Ground-state conditions on ⟨X⟩ for the transverse-field Ising antiferromagnet on the line graph of the CdSO₄ net, J = (1, 1, 1), h = 2.5

Spins 1/2 with Pauli matrices X, Y, Z sit on the infinite line graph of the CdSO₄ net (a site on each of its bonds, with two sites joined if those bonds meet). Its 3D cell has four sites (A1, A2, B1, B2), and B1(−1,0,0) is B1 shifted by (−1,0,0) cells. Each cell's twelve bonds form three symmetry classes:
class 1, J₁ = 1: A1–B1, A1–B1(−1,0,0), A1–B2(0,0,−1), A1–B2(−1,0,−1), A2–B1, A2–B1(0,1,0), A2–B2, A2–B2(0,1,0) (making a connected net)
class 2, J₂ = 1: A1–A1(1,0,0), A2–A2(0,1,0) (making chains)
class 3, J₃ = 1: B1–B2, B1–B2(0,0,−1) (making chains)
H = Σ J ZᵢZⱼ − h Σ Xᵢ counts each bond once, with h = 2.5. Bound x(A), the mean of ⟨X⟩ over the A sites, from both sides, for every periodic state that has the least energy per site, e.

Bounds and ranges are rounded outwards (lower ends down, upper ends up). Widths and percentages come from the printed numbers.

Let z₁, z₂, z₃ be the means of ⟨ZZ⟩ over each class and x(A), x(B) those of ⟨X⟩ over each letter's sites. Then e = 2z₁ + 0.5 z₂ + 0.5 z₃ − 1.25 x(A) − 1.25 x(B). A ground state is stationary, ⟨[H, O]⟩ = 0 for any local O. It is also stable, ⟨P†[H, P]⟩ ≥ 0, as no local operator P can lower its energy (Bratteli–Kishimoto–Robinson). Both conditions are linear in the state, so they survive averaging over symmetries.

Call A1 site 0 and its neighbours B1, B1(−1,0,0), B2(0,0,−1), B2(−1,0,−1), A1(1,0,0), A1(−1,0,0) sites 1 to 6. Then
  [H, Z₀]/2i = 2.5 Y₀
  [H, Y₀]/2i = −2.5 Z₀ − X₀Z₁ − X₀Z₂ − X₀Z₃ − X₀Z₄ − X₀Z₅ − X₀Z₆
For P = aZ₀ + ibY₀, stability reads a²(2.5 x(A)) + 2ab(2.5) + b²(2.5 x(A) − 4z₁ − 2z₂) ≥ 0 for all real a and b. So x(A) > 0 and, since |⟨ZZ⟩| ≤ 1, the determinant gives 2.5 x(A)² + 6x(A) ≥ 2.5. That alone proves x(A) ≥ 0.362.
Stationarity of Y₀Z₁, with equivalent strings merged, is
  −x(A) + 2.5 ⟨Y₀Y₁⟩ − 2.5 z₁ − ⟨X₀Z₁Z₂⟩ − ⟨X₀Z₁Z₃⟩ − ⟨X₀Z₁Z₄⟩ − ⟨X₀Z₁Z₅⟩ − ⟨X₀Z₁Z₆⟩ = 0.

Any state bounds e from above. These repeat a unit along the given cell vectors, perhaps with commuting or disjoint gates on top, so that interval arithmetic can evaluate them on the infinite lattice.
optimized unit | repeated by | e ≤
four unentangled spins | (1,0,0) (0,1,0) (0,0,1) | −2.5 + 10⁻⁶
four spins with 12 commuting gates exp(−iθSᶻSᶻ), one a bond, in local axes | (1,0,0) (0,1,0) (0,0,1) | −2.7051
one 16-site cluster | (2,0,0) (1,0,−1) (1,−2,0) | −2.6381
one 16-site cluster joined by four 4-site gates | (2,−1,0) (1,0,1) (0,2,0) | −2.7066

The matrix ⟨P†Q⟩ over any list of operators is positive semidefinite in every state. A ground state averaged over symmetries keeps its energy, so entries can be equated under translations and 16 point operations, and many vanish or coincide by spin symmetries and time reversal. Optimizing over the remaining entries, or moments, is a semidefinite program, whose dual certificate is verified in interval arithmetic. Lists are centred on A1 and B1, with 1 included, and reach is the sum of an operator's sites' distances from the centre, in bonds. This positivity uses X, Y, Z to reach 2 (75+75); H's own bond strings to reach 4 (48+48); other Pauli strings on bonds to reach 2 (96+96). Stability uses X, Y, Z to reach 1 (21+21); bond strings to reach 1 (54+54). The equations come from those short products O of two listed operators whose commutator needs no new moment. Each row minimizes and maximizes x(A), and also e where no trial energy is assumed.
row | constraints | moments | equations | x(A) | width, of the possible 2 | e | seconds for x(A)
1 | positivity, and e at most the unentangled state's | 1270 | 0 | 0.632 to 1.000 | 18% | ≥ −2.7187 | 2
2 | positivity, and e at most the best trial state's | 1270 | 0 | 0.890 to 0.967 | 3.9% | ≥ −2.7187 | 2
3 | positivity and stationarity, with no trial state | 1270 | 21 | −0.963 to 0.964 | 96% | −2.7187 to 3.5329 | 2
4 | row 3, and stability for P on one site | 1270 | 21 | 0.812 to 0.951 | 7.0% | −2.7187 to −2.5108 | 3
5 | row 3, and stability for sums of one-site operators | 1270 | 21 | 0.891 to 0.947 | 2.8% | −2.7187 to −2.6598 | 3
6 | row 5, with bond strings in those sums | 1342 | 48 | 0.927 to 0.945 | 0.90% | −2.7186 to −2.7061 | 5
7 | row 6 without stationarity | 1342 | 0 | 0.920 to 0.946 | 1.3% | −2.7187 to −2.7053 | 4
8 | row 6, and e at most the best trial state's | 1342 | 48 | 0.927 to 0.945 | 0.90% | ≥ −2.7186 | 4
9 | row 8 with longer lists | 3586 | 63 | 0.931 to 0.942 | 0.55% | ≥ −2.7181 | 38

Row 9 takes products of spins two steps apart to reach 2 (243+243) for positivity. The trial energy alone (row 2) leaves a window of 0.077, stability and stationarity alone (row 6) leave 0.018, and together (row 8) they leave 0.018. With no wavefunction at all, the conditions prove e ≤ −2.7061, which beats the unentangled state but not the best one.

The rows' certificates aren't printed. Row 9 gives the best lower bound on e, and a trial state the best upper one. So −2.7181 ≤ e ≤ −2.7066, which is 0.2066 to 0.2181 below the unentangled state's −2.5. Diagonalizing 16 sites with periods (1,1,0) (1,−1,1) (1,−1,−1) gives an uncertified −2.7214, which the lower bound rules out for the infinite lattice.
The result is 0.931 ≤ x(A) ≤ 0.942, from row 9. The unentangled state has 1.000, which is ruled out, and the best trial state has 0.943, which is ruled out. Row 8 also bounds other symmetry-averaged means:
mean | proved range
z₁ | −0.139 to −0.111
z₂ | −0.154 to −0.094
z₃ | −0.154 to −0.094
ZZ on A1–A2 (2 steps apart) | −0.006 to 0.049
ZZ on A1–B2 (2 steps apart) | −0.023 to 0.061
ZZ on A1–B1(0,1,0) (3 steps apart) | −0.071 to 0.062

At other fields, row 6 needs no trial state to give:
h | x(A) | e | width of e's range, relative to its lower end
1 | 0.565 to 0.870 | −1.4052 to −1.2892 | 8.3%
1.5 | 0.799 to 0.905 | −1.8134 to −1.7641 | 2.7%
2 | 0.889 to 0.928 | −2.2572 to −2.2341 | 1.0%
3 | 0.947 to 0.956 | −3.1904 to −3.1829 | 0.24%
3.5 | 0.960 to 0.965 | −3.6687 to −3.6639 | 0.13%
4.5 | 0.974 to 0.976 | −4.6375 to −4.6352 | 0.050%